Bose–Hubbard model on the chain at fixed chemical potential: moment bootstrap

Each site of the infinite chain holds any number of bosons, n = b†b. A site has 2 neighbours.
H = −Σ_⟨ij⟩ (b_i†b_j + h.c.) + Σ n_i(n_i − 1) − Σ n_i.
Bound e, the lowest energy per site over all particle numbers.

Bounds and proved ranges are rounded outwards (lower ends down, upper ends up). Gaps come from the rounded bounds.

For a first lower bound, dropping (b_i − b_j)†(b_i − b_j) ≥ 0 from every bond leaves n(n − 1) − 3n on each site. For n = 0, 1, 2, … this convex function starts 0, −3, −4, −3, 0, so e ≥ −4.

Trial states give the upper bounds −2.8072 from a mean-field product with ⟨n⟩ = 1.76 and |⟨b⟩| = 1.27; −2.8922 from a product of clusters of 4 sites; −2.9277, −2.9483, −2.9507 and −2.9507 from matrix-product states of bond dimension 2, 4, 8 and 12.

The bootstrap works with the moments of a large periodic lattice's ground state, which stays a ground state when averaged over the space group, complex conjugation and the global phase. Let 1 be a neighbour of site 0, and average over the choices. Then
e = −⟨n⟩ + ⟨b†²b²⟩ − 2⟨b₀†b₁⟩.
Minimizing this under constraints that the ground state obeys gives a lower bound. For any operators O, the matrix ⟨O†O′⟩ is positive (positivity), and ⟨[H, O]⟩ = 0 (stationarity). As no O can lower the energy, the matrix G(O, O′) = ½⟨O†[H, O′] + O′†[H, O]⟩ is positive too (stability). For example,
G(b, b) = ⟨n⟩ − 2⟨b†²b²⟩ + 2⟨b₀†b₁⟩
G(b†, b†) = −1 + 3⟨n⟩ + 2⟨b†²b²⟩ − 2⟨b₀†b₁⟩
G(n, n) = 2⟨b₀†b₁⟩
G(b², b²) = −4⟨b†³b³⟩ + 4⟨b₀†²b₀b₁⟩
G(b†b², b†b²) = −⟨b†²b²⟩ − 5⟨b†³b³⟩ − 2⟨b†⁴b⁴⟩ + 4⟨b₀†²b₀b₁⟩ + 2⟨b₀†³b₀²b₁⟩
G(b†², b†²) = 24⟨n⟩ + 24⟨b†²b²⟩ + 4⟨b†³b³⟩ − 8⟨b₀†b₁⟩ − 4⟨b₀†²b₀b₁⟩
G(b, b†b²) = −⟨b†²b²⟩ − 2⟨b†³b³⟩ + 2⟨b₀†²b₀b₁⟩

The first rung is positivity for the operators 1, b₀², b₀³, and b, b† and n on site 0 and its 2 neighbours. Later rungs add stationarity and stability, which grow with the moments in use, and these groups of operators with their adjoints (not counting any that the first rung has):
hops (16 operators): b_i†b_j, n_j on bonds with an end within two steps
far (24 operators): b within seven steps
two-step (6 operators): b_i†b_k for two-step paths that contain site 0
cubics (70 operators): b_i, n_i b_i, n_i b_j, b_i†b_j² on the hops' bonds
pairs (25 operators): b_i², b_i b_j there
quartics (37 operators): b_i†²b_i², b_i†²b_i b_j, n_i n_j there
integers: ⟨O†(n₀ − m)(n₀ − m − 1)O′⟩ is positive, for m = 0…3 and O of degree 2 or less
Each dual certificate is checked in interval arithmetic. Its residual is controlled by a priori bounds ⟨b†ᵏbᵏ⟩ ≤ 2.5, 3.8, 4.9, 7.8, … for k = 1, 2, …, which follow from G(bᵏ, bᵏ) ≥ 0.

Each row keeps the earlier constraints. Where there was a choice, the first column shows the gap that each candidate would leave, and the best was taken. Gaps to −2.9507 are relative to the size of the best trial state's hopping energy, which is 3.32.
gap if added | added | moments | largest matrix | e ≥ | gap | seconds (other candidates excluded)
– | first rung | 7 | 4 | −4.0001 | 32% | 0.03
– | stationarity and stability | 10 | 4 | −4.0001 | 32% | 0.03
hops 4.3%, far 32%, two-step 20%, cubics 9.5%, pairs 32%, quartics 25%, integers 32% | hops | 65 | 20 | −3.0931 | 4.3% | 0.07
far 4.2%, two-step 3.5%, cubics 2.1%, pairs 3.0%, quartics 1.7%, integers 4.3% | quartics | 200 | 57 | −3.0068 | 1.7% | 0.3
far 1.7%, two-step 1.4%, cubics 1.2%, pairs 1.7%, integers 1.6% | cubics | 656 | 57 | −2.9908 | 1.2% | 1
far 1.1%, two-step 1.1%, pairs 1.2%, integers 1.2% | two-step | 708 | 63 | −2.9878 | 1.1% | 2
far 0.99%, pairs 1.1%, integers 1.1% | far | 813 | 63 | −2.9836 | 0.99% | 2
pairs 0.99%, integers 0.99% | integers | 883 | 63 | −2.9835 | 0.99% | 2
– | pairs | 956 | 63 | −2.9834 | 0.98% | 4
The last rung has 93 stationarity equations. Its gap is 2.4% without stability, 1.5% without hops, 1.4% without cubics, 1.3% without quartics, 1.1% without two-step, 1.1% without far, 1.0% without stationarity, 0.99% without integers and 0.99% without pairs.

Some optimal moments of the first and last rungs follow. They are uncertified, and quantities at an optimum use their unrounded values. Extremizing a moment on the last rung, with the energy held below the best trial state's, proves a range for it. A dash marks a first-rung moment that isn't in e.
moment | first rung | last rung | proved range
⟨n⟩ | 2.00 | 1.80 | 1.71 to 1.90
⟨b†²b²⟩ | 2.00 | 2.16 | 1.89 to 2.44
⟨b₀†b₁⟩ | 2.00 | 1.67 | 1.56 to 1.75
⟨n₀n₁⟩ | – | 3.02 | 2.69 to 3.36
⟨b†³b³⟩ | – | 1.55 | 1.22 to 1.90
At the last optimum, G(b, b†b²)² ≤ G(b, b) G(b†b², b†b²) reads 0.475² ≤ 0.822 × 2.61. The density is strictly between 1 and 2, which excludes a Mott insulator of integer filling. Maximizing e under the same constraints, with no trial state, gives e ≤ −1.3279. In all, −2.9834 ≤ e ≤ −2.9507. Fitted to the last rung's moments, the operator A ≈ b₀ + 0.35n₀b₀ − 0.71 Σ_j b_j + 0.061n₀ Σ_j b_j − 0.099 Σ_j n_j b_j has ⟨A†A⟩ = 0.0042 before rounding, against 1.8 for its first term alone, so its square is a nearly tight constraint.

With stationarity, stability, hops, quartics and cubics added, at other chemical potentials:
coefficient of Σ n | e ≥ | trial state's e | ⟨n⟩
0 | −1.447 | −1.413 | 1.15 to 1.40
−1/2 | −2.154 | −2.116 | 1.42 to 1.66
−3/2 | −3.959 | −3.916 | 1.94 to 2.18
−2 | −5.056 | −5.011 | 2.20 to 2.43